Order of two Bloch levels at T in an orthorhombic lattice with space group Pmma

A particle in the infinite continuum has H = −∇² + V, with

V = −1.5 C₁ − C₂ − 1.5 C₃
C₁ = cos z
C₂ = sin x sin z
C₃ = cos 2x cos y

The coordinates are the phases bᵢ·r of the cell's reciprocal basis, so ∇² = ∂x² + 1.5∂y² + 2∂z², with energies in units of ħ²b₁²/2m. Reciprocal vectors G = (h, j, l) have integer entries, and |G|² = h² + 1.5j² + 2l².

At Bloch vector k = (0, 1/2, 1/2), sector A is even under (x, y, z) → (−x + π, y, z) and (x, −y, z), and odd under (x + π, y, −z). Sector B is even under (−x + π, y, z), (x, −y, z) and (x + π, −y, −z). Bound their lowest levels, E_A and E_B, and Δ = E_B − E_A.

Bounds are rounded outwards (lower ones down, upper ones up). Percentages and bounds on Δ come from the printed numbers.

Term by term V ≥ −(1.5×1 + 1×1 + 1.5×1) = −4, and subdividing the cell proves V ≥ v = −3.31.

Sector A has symmetrized waves of kinetic energy 0.875, 1.875, 3.875, …, of which ten are needed.

function | kinetic energy t | mean square
f₁ = cos(y/2) sin(z/2) | 0.875 | 1/4
f₂ = sin x cos(y/2) cos(z/2) | 1.875 | 1/8
f₃ = cos 2x cos(y/2) sin(z/2) | 4.875 | 1/8
f₄ = cos(y/2) sin(3z/2) | 4.875 | 1/4
f₅ = sin x cos(y/2) cos(3z/2) | 5.875 | 1/8
f₆ = cos 2x cos(3y/2) sin(z/2) | 7.875 | 1/8
f₇ = cos 2x cos(y/2) sin(3z/2) | 8.875 | 1/8
f₈ = cos 2x cos(3y/2) sin(3z/2) | 11.875 | 1/8
f₉ = cos(y/2) sin(5z/2) | 12.875 | 1/4
f₁₀ = sin x cos(y/2) cos(5z/2) | 13.875 | 1/8

C₁f₁ = −(1/2) f₁ + (1/2) f₄
C₂f₁ = (1/2) f₂ − (1/2) f₅
C₃f₁ = (1/2) f₃ + (1/2) f₆
Vf₁ = 0.75 f₁ − 0.5 f₂ − 0.75 f₃ − 0.75 f₄ + 0.5 f₅ − 0.75 f₆
C₁f₄ = (1/2) f₁ + (1/2) f₉
C₂f₄ = (1/2) f₂ − (1/2) f₁₀
C₃f₄ = (1/2) f₇ + (1/2) f₈
Vf₄ = −0.75 f₁ − 0.5 f₂ − 0.75 f₇ − 0.75 f₈ − 0.75 f₉ + 0.5 f₁₀

So f₁ has energy θ = 0.875 + 0.75 = 1.625, and squared couplings (after normalization) w₂ = 0.5²/2 = 0.125, w₃ = 0.75²/2 = 0.28125, w₄ = 0.75² = 0.5625, w₅ = 0.5²/2 = 0.125 and w₆ = 0.75²/2 = 0.28125. Orthogonal to f₁ and f₄, H ≥ t + v ≥ 1.875 − 3.31 = −1.435. So E = −1.51 is a lower bound if the Schur complement of H − E on f₁ and f₄ is nonnegative. Each other function lowers that by at most the product of its couplings over t + v − E, which leaves 1/4 × [[a, b], [b, c]], with
a = 3.135 − 0.125/0.075 − 0.28125/3.075 − 0.125/4.075 − 0.28125/6.075 ≥ 1.299
c = 6.385 − 0.125/0.075 − 0.28125/7.075 − 0.28125/10.075 − 0.5625/11.075 − 0.125/12.075 ≥ 4.589
|b| = |−0.75 − 0.125/0.075| ≤ 2.417
As a > 0 and ac ≥ b², E_A ≥ −1.51. From above, f₁ + u f₄ has energy (1.625 − 1.5 u + 4.875 u²)/(1 + u²), and u = 0.22 gives E_A ≤ 1.47.

Sector B starts at t = 0.875, 1.875, 3.875, …, of which ten are needed.

function | t | mean square
g₁ = cos(y/2) cos(z/2) | 0.875 | 1/4
g₂ = sin x cos(y/2) sin(z/2) | 1.875 | 1/8
g₃ = cos 2x cos(y/2) cos(z/2) | 4.875 | 1/8
g₄ = cos(y/2) cos(3z/2) | 4.875 | 1/4
g₅ = sin x cos(y/2) sin(3z/2) | 5.875 | 1/8
g₆ = cos 2x cos(3y/2) cos(z/2) | 7.875 | 1/8
g₇ = cos 2x cos(y/2) cos(3z/2) | 8.875 | 1/8
g₈ = cos 2x cos(3y/2) cos(3z/2) | 11.875 | 1/8
g₉ = cos(y/2) cos(5z/2) | 12.875 | 1/4
g₁₀ = sin x cos(y/2) sin(5z/2) | 13.875 | 1/8

C₁g₁ = (1/2) g₁ + (1/2) g₄
C₂g₁ = (1/2) g₂ + (1/2) g₅
C₃g₁ = (1/2) g₃ + (1/2) g₆
Vg₁ = −0.75 g₁ − 0.5 g₂ − 0.75 g₃ − 0.75 g₄ − 0.5 g₅ − 0.75 g₆
C₁g₄ = (1/2) g₁ + (1/2) g₉
C₂g₄ = −(1/2) g₂ + (1/2) g₁₀
C₃g₄ = (1/2) g₇ + (1/2) g₈
Vg₄ = −0.75 g₁ + 0.5 g₂ − 0.75 g₇ − 0.75 g₈ − 0.75 g₉ − 0.5 g₁₀

Here θ = 0.875 − 0.75 = 0.125, and w₂ = 0.5²/2 = 0.125, w₃ = 0.75²/2 = 0.28125, w₄ = 0.75² = 0.5625, w₅ = 0.5²/2 = 0.125 and w₆ = 0.75²/2 = 0.28125. Keeping g₁ and g₄, with E = −1.53 below 1.875 − 3.31:
a = 1.655 − 0.125/0.095 − 0.28125/3.095 − 0.125/4.095 − 0.28125/6.095 ≥ 0.171
c = 6.405 − 0.125/0.095 − 0.28125/7.095 − 0.28125/10.095 − 0.5625/11.095 − 0.125/12.095 ≥ 4.96
|b| = |−0.75 + 0.125/0.095| ≤ 0.566
As a > 0 and ac ≥ b², E_B ≥ −1.53. From above, g₁ + u g₄ has energy (0.125 − 1.5 u + 4.875 u²)/(1 + u²), and u = 0.15 gives E_B ≤ 0.01.

So far −3 ≤ Δ ≤ 1.52, which leaves the order open. Now let P project on a sector's n functions of least kinetic energy, listed above or not. Ritz's upper bound ignores the rest. Schur's lower bound keeps the couplings to them, but lowers V to −3.31 among them. Aronszajn's lowers W = V + 3.31 ≥ 0 to WP(PWP)⁻¹PW, and also bounds the second level, which Temple's inequality needs.

sector | n | Ritz (upper) | Schur | Aronszajn | Temple | (upper − best lower)/splitting | time
A | 1 | 1.63 | −1.49 | −1.45 | no bound | 277% | 4 ms
A | 3 | 1.21 | 0.45 | 0.55 | no bound | 59% | 4 ms
A | 7 | 1.002 | 0.936 | 0.938 | 0.429 | 5.8% | 4 ms
A | 17 | 0.96271 | 0.96219 | 0.96220 | 0.95245 | 0.046% | 5 ms
A | 40 | 0.962351 | 0.962290 | 0.962291 | 0.960324 | 0.0054% | 6 ms
A | 90 | 0.96229768 | 0.96229764 | 0.96229764 | 0.96229558 | 3.6×10⁻⁶% | 16 ms
B | 1 | 0.13 | −1.54 | −1.47 | no bound | 144% | 4 ms
B | 3 | 0.09 | −0.43 | −0.35 | −0.84 | 40% | 4 ms
B | 7 | −0.104 | −0.171 | −0.168 | −0.236 | 5.8% | 4 ms
B | 17 | −0.1479 | −0.1498 | −0.1498 | −0.1564 | 0.17% | 5 ms
B | 40 | −0.149342 | −0.149390 | −0.149389 | −0.149739 | 0.0042% | 7 ms
B | 90 | −0.14938471 | −0.14938474 | −0.14938474 | −0.14938517 | 2.7×10⁻⁶% | 17 ms

Hence −1.11168242 ≤ Δ ≤ −1.11168235, and B is lower. Among all the levels at this k (uncertified), E_A is band 5 and E_B is band 2.

First-order perturbation theory gives Δ = −1.5. Second order gives 1.625 − 0.125/1 − 0.84375/4 − 0.125/5 − 0.28125/7 ≈ 1.224 for A, which is provably too high, by about 24% of |Δ|. For B it gives 0.125 − 0.125/1 − 0.84375/4 − 0.125/5 − 0.28125/7 ≈ −0.276, which is provably too low, by about 11% of |Δ|.

Against E_B ≈ −0.1494, at n = 7 the Ritz value, −0.1041, is 0.0453 too high and the Schur bound, −0.1710, is 0.0216 too low. The omitted part of the state has mean kinetic energy 8.2 and mean potential −1.0 (uncertified), where the bound assumes −3.31. Giving every omitted function the least of their kinetic energies, 7.875, makes the Schur bound −0.1764, which multiplies its error by 1.3. Using the floor −4 instead makes the Schur bound −0.1818, which multiplies its error by 1.5.